Is there a complete gap above band 3 of a hexagonal lattice with plane group p6?

An atom in the infinite continuum has H = −∇² + V with

V = −[cos x + cos y + cos(x − y)] − 0.8 [cos(2x − y) + cos(x − 2y) + cos(x + y)] − 0.8 [cos 2x + cos 2y + cos(2x − 2y)] + 0.8 [cos(3x − 2y) + cos(2x + y) + cos(x − 3y)].

The coordinates are the phases bᵢ·r of the cell's reciprocal basis, so ∇² = ∂x² + ∂x∂y + ∂y², with energies in units of ħ²b₁²/2m. Reciprocal vectors G = (h, j) have integer entries, and |G|² = h² + hj + j². Bound Δ = min E₄(k) − max E₃(k), over the whole Brillouin zone of the primitive cell.

Bounds are rounded outwards (lower ones down, upper ones up), and squared distances are rounded up. Percentages and bounds on Δ come from the printed numbers, unless marked “before rounding” or “by slope”.

Term by term V ≥ −(1×3 + 0.8×3 + 0.8×3 + 0.8×3) = −10.2, and subdividing the cell proves V ≥ v = −5.41.

Symmetry and time reversal leave 1/6 of the zone, a triangle with corners Γ = (0, 0), K′ = (2/3, −1/3) and K = (1/3, 1/3), where |k|² ≤ 1/3. Plane waves up to a cutoff give upper bounds. On the rest H(k) ≥ d(G) = (|G| − |k|max)² − 5.41. If every d exceeds 0.9, subtracting Σ V|G⟩⟨G|V/(d − 0.9) over them (Schur) gives a lower matrix, whose levels below 0.9 are lower bounds at every k. Where a coarse search puts the edges, the two matrices give:

G² up to | waves | least d | E₃ at Γ | E₄ at Γ
3 | 13 | (√4 − 0.577)² − 5.41 ≈ −3.4 | ≤ 0.560, no lower bound | ≤ 0.761, no lower bound
4 | 19 | (√7 − 0.577)² − 5.41 ≈ −1.1 | ≤ 0.031, no lower bound | ≤ 0.722, no lower bound
13 | 55 | (√16 − 0.577)² − 5.41 ≈ 6.3 | [−0.4739, −0.4671] | [0.5010, 0.5067]
27 | 97 | (√28 − 0.577)² − 5.41 ≈ 16.8 | [−0.46956, −0.46932] | [0.50410, 0.50440]
49 | 187 | (√52 − 0.577)² − 5.41 ≈ 38.6 | [−0.469459, −0.469458] | [0.504227, 0.504228]

With 187 waves, the symmetry points and corners show that Δ ≤ 0.505 + 0.47 = 0.975:

k | levels for V = 0 | lower bands, roughly | E₃ | E₄
Γ | 0, 1 (×6) | −3.01, −0.47 | [−0.470, −0.469] | [0.504, 0.505]
M = (1/2, 0) | 1/4 (×2), 3/4 (×2) | −3.01, −0.49 | [−0.475, −0.474] | [0.737, 0.738]
K′ | 1/3 (×3), 4/3 (×3) | −3.01, −0.48 | [−0.484, −0.483] | [0.773, 0.774]

In between, use that H(k) − |k|² is affine in k. Cut the domain into six cells and freeze the three lowest states of each centre. Their top Ritz value is at least E₃ and convex in k, so the corners prove E₃ ≤ −0.409:

corners | top Ritz value there
Γ, (1/3, −1/6), (1/6, 1/6) | −0.410, −0.420, −0.420
(1/6, 1/6), (1/3, −1/6), (1/3, 1/12) | −0.439, −0.409, −0.461
(1/6, 1/6), (1/3, 1/12), K | −0.449, −0.455, −0.428
(1/3, −1/6), (1/2, 0), (1/3, 1/12) | −0.414, −0.456, −0.454
(1/3, −1/6), K′, (1/2, 0) | −0.426, −0.430, −0.420
(1/3, 1/12), (1/2, 0), K | −0.462, −0.441, −0.423

For E₄, cut the domain afresh, and in each cell add to the lower matrix a large multiple of the projector on the centre's three lowest states. That has rank three, so the least eigenvalue μ is still at most E₄. For any point c, μ − |k − c|² is concave in k, so its least value at the corners bounds the whole cell. With rounded entries this gives E₄ ≥ 0.502:

corners | μ there | c | squared distance to c | least difference
Γ, (1/12, −1/24), (1/12, 1/12) | 0.502, 0.510, 0.528 | Γ | 0, 0.006, 0.021 | 0.502
(1/12, −1/24), (1/6, −1/12), (1/12, 1/12) | 0.510, 0.529, 0.527 | (1/12, −1/24) | 0, 0.006, 0.016 | 0.510
(1/12, 1/12), (1/6, −1/12), (1/6, 1/6) | 0.530, 0.524, 0.599 | (0.14, −0.02) | 0.009, 0.004, 0.041 | 0.520
(1/6, −1/12), (1/3, −1/6), (1/6, 1/6) | 0.527, 0.598, 0.592 | (1/6, −1/12) | 0, 0.021, 0.063 | 0.527
(1/6, 1/6), (1/3, −1/6), K | 0.601, 0.578, 0.761 | (0.27, −0.05) | 0.036, 0.011, 0.176 | 0.565
(1/3, −1/6), K′, K | 0.594, 0.757, 0.734 | (0.33, −0.06) | 0.012, 0.097, 0.157 | 0.577

Conversely, E₃ ≥ −0.4694588 at Γ and E₄ ≤ 0.5042275 there too, so Δ ≤ 0.9736863. The slack is the distance to that, as a share of its size. Now bisect the worst cell repeatedly, each half keeping its parent's bound if that is better. Here the corner values and distances aren't rounded. For comparison, the last column uses only that √(E + 5.41) has slope at most 1 in k, with at least as many cells.

cells | max E₃ ≤ | min E₄ ≥ | Δ ≥ | slack | time | Δ ≥, by slope
1 + 1 | −0.251 | 0.460 | 0.711 | 27% | 37 ms | −2.015
6 + 6 | −0.409 | 0.502 | 0.911 | 6.4% | 0.3 s | −0.575
24 + 24 | −0.454 | 0.504 | 0.958 | 1.6% | 1.1 s | 0.192
100 + 24 | −0.4674 | 0.5042 | 0.9716 | 0.21% | 1.6 s | 0.620
400 + 24 | −0.4694567 | 0.5042271 | 0.9736838 | 0.00026% | 4.4 s | 0.829

So 0.9736838 ≤ Δ ≤ 0.9736863, and the gap is complete. Before rounding, the cutoff's uncertainty in the two levels behind the upper bound makes up 15% of this interval. Discarding the cells whose bounds rule them out puts the maximum within 0.083 of Γ and the minimum within 0.00057 of Γ, up to symmetry.

The same proof at other depths gives:

V scaled by | max E₃ | min E₄ | Δ
0.25 | [0.972, 0.973] | [0.785, 0.786] | [−0.188, −0.186]
0.5 | [0.701, 0.703] | [0.701, 0.702] | [−0.002, 0.001]
0.75 | [0.198, 0.199] | [0.499, 0.500] | [0.300, 0.302]
1 | [−0.4694588, −0.4694567] | [0.5042271, 0.5042275] | [0.9736838, 0.9736863]

The gap opens between 0.25 and 0.75 times this depth.